A donor in a parabolic wire and a transverse magnetic field

The confinement has ω_x = 1 and ω_z = 1, and B = 1 lies along z. In effective atomic units and without spin, H = ½(p + A)² + ½x² + ½z² − 1/r, with A = (0, x, 0). Enclose E, the lowest level with even parity under (x, y) → (−x, −y) and odd parity under z → −z, in the 3D continuum.

Bounds, including intermediate ones, are rounded outwards (lower ones down, upper ones up). Gaps and percentages come from the printed numbers.

Expanded, H = H₀ − 1/r with H₀ = ½p² + x² + ½z² + x p_y. Its normal modes have Ω⁴ − 2Ω² = 0, or Ω = 0 and 1.414; Ω = 1 along z, with one quantum of 1 for the odd parity. So its spectrum in the sector starts at E₀ ≈ 2.207.

By the diamagnetic inequality in the half-space z > 0, 0.145(p + A)² − 1/r ≥ −0.125/0.29. The rest of H is at least 1.8148, so E ≥ 1.3837. Giving 0.15p² to the attraction puts its level n = 2 at −0.125/0.3. Then H₀ − 0.15p² has Ω⁴ − 1.4Ω² = 0, or Ω = 0 and 1.183; Ω = 0.8367 along z, with one quantum of 0.8367 for the odd parity, so it's at least 1.8465. Together, E ≥ 1.4298. From above, the trial function r e^(−λr) with nℓ, m = 2p, 0 has ⟨H⟩ = 0.5λ² − 0.5λ + 3.75/λ², and λ = 1.8 gives E ≤ 1.8775.

To prove E ≥ ε, show that H − ε has no negative eigenvalue. For a share t of the kinetic energy, write H − ε = [t(p² + λ²)/2 − 1/r] + W. The bracket is diagonal in the Sturmians, which are Coulomb functions with the common exponent λ and ⟨1/r⟩ = 1. Its entries are tλn − 1, with n = radial nodes + ℓ + 1, so only the first few are negative. If W ≥ 0, then W ≥ WP(PWP)⁻¹PW for any projector P (Aronszajn), and with P on a few Sturmians that leaves a finite matrix. For one function φ, with w = ⟨s, Wφ⟩ on each Sturmian s, the determinant changes sign, so that one negative eigenvalue is lifted, if ⟨φ, Wφ⟩ + Σw²/(tλn − 1) < 0. Sturmians left out of a table have w = 0.

Take t = 0.224, λ = 2 and ε = 1.491. Then H₀ − 0.112p² has Ω⁴ − 1.552Ω² = 0, or Ω = 0 and 1.2458; Ω = 0.88091 along z, with one quantum of 0.88091 for the odd parity, so it's at least 1.9442. That is at least ε + tλ²/2 = 1.939, so W ≥ 0. For the single Sturmian φ with nℓ, m = 2p, 0,
  Wφ = [3.104/r − 3.491 + x² + ½z² + x p_y]φ.
The table has each operator's element between s and φ at λ = 1. By scaling, w is their sum with the weights −3.491/2 = −1.7455, 1/2³ = 0.125, 0.5/2³ = 0.0625 and 1/2 = 0.5, plus 3.104 for s = φ.
s (nℓ, m) | overlap | x² | z² | x p_y | w | tλn − 1 | w²/(tλn − 1)
2p, 0 | 2 | 3 | 9 | 0 | 0.5505 | −0.104 | −2.914
3p, 0 | −1 | −9/2 | −27/2 | 0 | 0.3393 | 0.344 | 0.3347
4p, 0 | 0 | 9√10/10 | 27√10/10 | 0 | 0.8894 | 0.792 | 0.9988
4f, 2 | 0 | 2√3 | 0 | √3/2 | 0.8660 | 0.792 | 0.9469
4f, 0 | 0 | −6√10/5 | 12√10/5 | 0 | 0 | 0.792 | 0
4f, −2 | 0 | 2√3 | 0 | −√3/2 | 0 | 0.792 | 0
5p, 0 | 0 | −3√5/10 | −9√5/10 | 0 | −0.2096 | 1.24 | 0.03543
5f, 2 | 0 | −√6/2 | 0 | 0 | −0.1531 | 1.24 | 0.01890
5f, 0 | 0 | 3√5/5 | −6√5/5 | 0 | 0 | 1.24 | 0
5f, −2 | 0 | −√6/2 | 0 | 0 | −0.1531 | 1.24 | 0.01890
The last column and ⟨φ, Wφ⟩ = 0.5505 add up to −0.0099 < 0. That lifts the bracket's only negative entry, so E ≥ 1.491.

Now P takes all Sturmians with n ≤ N. The upper bound is Rayleigh–Ritz's in the same shells, with its own λ, and both are checked in interval arithmetic.
N | functions | λ | t | lower | upper | gap/binding | seconds, given λ
2 | 1 | 2.1 | 0.211 | 1.495 | 1.88 | 0.58 | 0.01
3 | 2 | 1.6 | 0.283 | 1.503 | 1.75 | 0.37 | 0.02
4 | 6 | 2.2 | 0.192 | 1.516 | 1.603 | 0.13 | 0.02
6 | 19 | 2.5 | 0.158 | 1.531 | 1.558 | 0.041 | 0.03
8 | 44 | 3 | 0.118 | 1.5399 | 1.5484 | 0.013 | 0.03
11 | 110 | 3 | 0.117 | 1.5444 | 1.54626 | 0.0028 | 0.1
15 | 280 | 3 | 0.117 | 1.54571 | 1.545860 | 2.3e-4 | 0.5
18 | 489 | 4 | 0.072 | 1.545820 | 1.545838 | 2.7e-5 | 0.9
With E₀ ≈ 2.2071068, the binding energy obeys 0.661268 ≤ E₀ − E ≤ 0.661287, and relative gaps use its lower end. The earlier lower bounds fall short of the best upper one by 25% (diamagnetic inequality), 18% (shared kinetic energy) and 8.3% (one-function projection). For a host like ZnO (mass 0.27, permittivity 8) the energy unit is 115 meV, so this level lies about 76.0 meV below E₀ at 268 T.

Keeping only the lowest angular momenta, at N = 15 and the same λ, with t searched afresh:
max ℓ | its weight in ψ at N = 18 (uncertified) | lower | upper
1 | 0.9205 | 1.490 | 1.71
3 | 0.0690 | 1.524 | 1.576
5 | 0.0088 | 1.5368 | 1.5525
7 | 0.0014 | 1.5427 | 1.5474
9 | 2.4e-4 | 1.54485 | 1.54621

The best Ritz function's moments (uncertified), with the first trial's in brackets, are ⟨1/r⟩ ≈ 0.771 (0.900), ⟨x²⟩ ≈ 0.366 (0.463), ⟨y²⟩ ≈ 0.939 (0.463), ⟨z²⟩ ≈ 1.30 (1.39) and ⟨L_z⟩ ≈ 0.159 (0).

Other levels, bounded the same way:
sector | level | lower | upper | level − E ≥ | ≤
even m, even in z | 1 | 0.07673 | 0.07675 | −1.46911 | −1.46907
odd m, even in z | 1 | 0.7706 | 0.7724 | −0.7753 | −0.7734
odd m, odd in z | 1 | 1.8619 | 1.8676 | 0.3160 | 0.3218

Varying a factor on the confining frequencies:
factor | E₀ | binding at least | at most
0.3 | 0.9720 | 0.48556 | 0.48574
0.7 | 1.660 | 0.60100 | 0.60112
1 | 2.207 | 0.66126 | 0.66129
1.4 | 2.960 | 0.72958 | 0.72989